Quantum Max Cut on a graph with 7 vertices and 8 edges

On 7 qubits, hᵢⱼ = (1 − SWAPᵢⱼ)/2 projects on a singlet. Bound the top eigenvalue λ of Σ hᵢⱼ over the 8 edges 1–2, 2–3, 3–4, 3–5, 3–6, 4–5, 5–6, 5–7.

Bounds are rounded outwards (lower ones down, upper ones up). Percentages come from the printed bounds, and the share of λ that the matching achieves is rounded down.

Any state's score bounds λ from below. A maximum cut, {1,3,5} | {2,4,6,7}, misses 3–5, and scores 7/2 as a product state. Singlets on the matching 1–2, 3–6, 5–7 leave 1/4 on the other edges, and score 3 + 5/4 = 4.25.

From above, a star of d edges has Σh ≤ (d+1)/2, so the positive parts of 2⟨h⟩ − 1 form a fractional matching. Its dual, yᵢ + yⱼ ≥ 1 with y = 1 on {1,3,5} (0 elsewhere), gives λ ≤ (8 + 3)/2 = 5.5.

Squares of Hermitian operators are nonnegative, and expand by h² = h and {hᵢⱼ, hᵢₖ} = (hᵢⱼ + hᵢₖ − hⱼₖ)/2.
  (6 − 5h₁₂ − 2h₂₃)² = 36 − 30h₁₂ − 15h₂₃ − 5h₁₃, weight 5
  (7 − 2(h₂₃ + h₃₅) − 4(h₃₄ + h₃₆))² = 49 − 14(h₂₃ + h₃₅) − 24(h₃₄ + h₃₆) − 4(h₂₄ + h₂₆ + h₄₅ + h₅₆) − 2h₂₅ − 8h₄₆, weight 6
  (9 − 2h₃₅ − 4(h₄₅ + h₅₆) − 5h₅₇)² = 81 − 19h₃₅ − 34(h₄₅ + h₅₆) − 40h₅₇ − 4(h₃₄ + h₃₆) − 5h₃₇ − 8h₄₆ − 10(h₄₇ + h₆₇), weight 4
The weighted sum is ≥ 0, with constant 5×36 + 6×49 + 4×81 = 798. Dropping non-edges, each coefficient of −h should reach 160:
  1–2: 5×30 = 150, short by 10
  2–3: 5×15 + 6×14 = 159, short by 1
  3–4, 3–6: 6×24 + 4×4 = 160
  3–5: 6×14 + 4×19 = 160
  4–5, 5–6: 6×4 + 4×34 = 160
  5–7: 4×40 = 160
Since h ≤ 1, λ ≤ (798 + 11)/160 < 5.0563.

Diagonalization certifies 4.86593 ≤ λ ≤ 4.86594. Measured from the lower end, the stars are 13% off and these squares 3.9%. At level k of a hierarchy, a semidefinite program finds the best sum of squares of degree-k polynomials in Paulis or swaps:
  Pauli level 1 (16 moments): λ ≤ 6.5001, 34% off
  swap level 1 (81 moments): λ ≤ 4.8739, 0.16% off
  Pauli level 2 (81 moments): λ ≤ 4.8676, 0.034% off
  swap level 2 (141 moments, 0.7 s): λ ≤ 4.86594, <0.001% off

Uncertified ⟨h⟩ at swap level 1 (in brackets, the top eigenstate), for one edge of each symmetry class: 0.92 (0.93) on 1–2, 0.51 (0.50) on 2–3, 0.71 (0.71) on 3–4, 0.09 (0.10) on 3–5, 0.59 (0.59) on 4–5, 0.74 (0.75) on 5–7.

Total spin 7/2 scores 0. For each lower total spin S, the top eigenvalue, and its bound from swap level 1 with ⟨hS²⟩ = S(S+1)⟨h⟩ imposed:
  S = 5/2, irrep [6,1], dimension 7 − 1 = 6: 2.642; bound 2.642
  S = 3/2, irrep [5,2], dimension 21 − 7 = 14: 4.226; bound 4.277
  S = 1/2, irrep [4,3], dimension 35 − 21 = 14: 4.866; bound 4.871
Only S = 1/2 has a bound reaching λ.

By the printed squares alone, the matching achieves 4.25/5.0563 ≥ 84.0% of λ.